Rydberg blockade on a 25-site patch of the triangular lattice, at detuning Δ = −1

25 atoms sit on a triangular grid of spacing 1 (dots are empty):
 .   .   .   1   .   .
   2   3   4   5   .
 .   6   7   8   9  10
  11  12  13  14  15
16  17  18  19  20   .
   .  21  22  23  24
 .   .  25   .   .   .
A radius of 1.3 blockades 54 pairs. No such pair may be doubly excited. In units of half the Rabi frequency, H = −Σ σˣᵢ − Δk on the allowed configurations, where k counts excited atoms and Δ = −1. Bound the lowest energy E₀.

Bounds, including those on Hψ/ψ, ⟨k⟩ and the cliques' levels, are rounded outwards (lower ones down, upper ones up). Widths come from the printed bounds.

Keeping the blockade only inside the cliques {1,4,5}, {2,3,6}, {7,8,13}, {9,10,15}, {11,16,17}, {12,18}, {14,19}, {20,23,24}, {21,22,25} enlarges the space, which can only lower the energy. Each clique is then a superatom whose drive grows as √size, with lowest level −(−1 + √(1 + 4×3))/2 > −1.303 and −(−1 + √(1 + 4×2))/2 = −1, so E₀ ≥ −7×1.303 − 2×1 = −11.121.

Off-diagonal elements are ≤ 0, so E₀ ≥ min Hψ/ψ for any ψ > 0 (Barta). The N(k) configurations with k excitations leave at most F(k) atoms free to be excited. Take ψ = 0.45ᵏ. Then Hψ/ψ (last column) is lowest for an excited set that leaves the most free:
k | N | such a set | its free atoms | F | −k/0.45 + k − 0.45F ≥
0 | 1 | {} | {1…25} | 25 | −11.25
1 | 25 | {1} | {2,3,6…25} | 22 | −11.13
2 | 246 | {1,2} | {7…25} | 19 | −11
3 | 1235 | {1,2,10} | {7,8,11,12,13,14,16…25} | 16 | −10.87
4 | 3432 | {1,2,10,16} | {7,8,12,13,14,18…25} | 13 | −10.74
5 | 5364 | {1,2,10,16,24} | {7,8,12,13,14,18,19,21,22,25} | 10 | −10.62
6 | 4564 | {1,2,7,10,14,24} | {11,16,17,18,21,22,25} | 7 | −10.49
7 | 1906 | {1,2,7,10,11,14,24} | {18,21,22,25} | 4 | −10.36
8 | 303 | {1,2,7,10,11,14,18,25} | {23,24} | 2 | −10.68
9 | 16 | {1,2,7,10,11,14,18,23,25} | {} | 0 | −11
So this ψ gives E₀ ≥ −11.25. From above, ψ = 0.4ᵏ weights the rows by N×0.16ᵏ, mostly k = 0 (5.2%), k = 1 (20.8%), k = 2 (32.7%), k = 3 (26.3%), k = 4 (11.7%) and k = 5 (2.9%). The unrounded weights give ⟨k⟩ ≥ 2.289, so E₀ ≤ −(−1 + 2/0.4)⟨k⟩ ≤ −9.15.

Now let ψ be any function of k. Barta gives E₀ ≥ −10.86 if every ratio r(k) = ψ(k+1)/ψ(k) has F(k)r(k) ≤ 10.86 + k − k/r(k−1). Rounding each down:
  r(0) = 10.86/25 → 0.4344
  r(1) = (10.86 + 1 − 1/0.4344)/22 → 0.4344
  r(2) = (10.86 + 2 − 2/0.4344)/19 → 0.4345
  r(3) = (10.86 + 3 − 3/0.4345)/16 → 0.4347
  r(4) = (10.86 + 4 − 4/0.4347)/13 → 0.4352
  r(5) = (10.86 + 5 − 5/0.4352)/10 → 0.4371
  r(6) = (10.86 + 6 − 6/0.4371)/7 → 0.4475
  r(7) = (10.86 + 7 − 7/0.4475)/4 → 0.5543
  r(8) = (10.86 + 8 − 8/0.5543)/2 → 2.2136
and finally 10.86 + 9 − 9/2.2136 ≈ 16 ≥ 0. This is a tridiagonal eigenproblem with squared off-diagonals (k+1)F(k) = 25, 44, 57, 64, 65, 60, 49, 32, 18. Rayleigh's upper bound replaces F(k) by its mean (k+1)N(k+1)/N(k), giving 25, 2²×246/25 ≈ 39.4, 3²×1235/246 ≈ 45.2, 4²×3432/1235 ≈ 44.5, 5²×5364/3432 ≈ 39.1, 6²×4564/5364 ≈ 30.6, 7²×1906/4564 ≈ 20.5, 8²×303/1906 ≈ 10.2, 9²×16/303 ≈ 4.28.

Or each excited atom brings its own factor:
atoms | neighbours | factor | true occupation ≈
1, 2, 10, 16, 24, 25 | 1: {4,5} | 0.45 | 0.16
3, 5, 11, 15, 21, 23 | 3: {2,4,6,7} | 0.45 | 0.09
4, 6, 9, 17, 20, 22 | 4: {1,3,5,7,8} | 0.39 | 0.06
7, 8, 12, 14, 18, 19 | 7: {3,4,6,8,12,13} | 0.45 | 0.07
13 | 13: {7,8,12,14,18,19} | 0.39 | 0.07
Of the 17,092 configurations, none is worse than the first of these three:
  {1,3,8,12,15,16,19,21,24} excited, none free: 9 − 9/0.45 ≥ −11.000
  {1,3,8,10,12,16,19,21,24} excited, none free: 9 − 9/0.45 ≥ −11.000
  {1,2,8,10,12,16,19,21,24} excited, none free: 9 − 9/0.45 ≥ −11.000
So E₀ ≥ −11.000, against −11.25 with one factor.

Barta's and Rayleigh's bounds, each optimized separately, with parameters counted after symmetry and widths relative to the 9.3076 that driving provably gains:
  ψ(k), from the two tridiagonal eigenvalues (9 parameters): [−10.8568, −9.1702], 18%
  a factor per excited atom (5 parameters): [−10.8861, −9.2923], 17%
  × a function of k (13 parameters, 0.2 s): [−10.0206, −9.2948], 7.8%
  × a factor per free atom (17 parameters, 0.5 s): [−9.4212, −9.3072], 1.2%
  × pair factors at distance 2 in the blockade graph (30 parameters, 2 s): [−9.3612, −9.3073], 0.58%
  eigenvector (all 17,092 configurations): [−9.3077, −9.3076]

Eigenvectors also give E₀ ≥ −8.7503 at Δ = −1.25 and −9.9208 at −0.75. By concavity in Δ, the ground state's ⟨k⟩ lies between 4(9.3076 − 8.7503) = 2.2292 and 4(9.9208 − 9.3076) = 2.4528.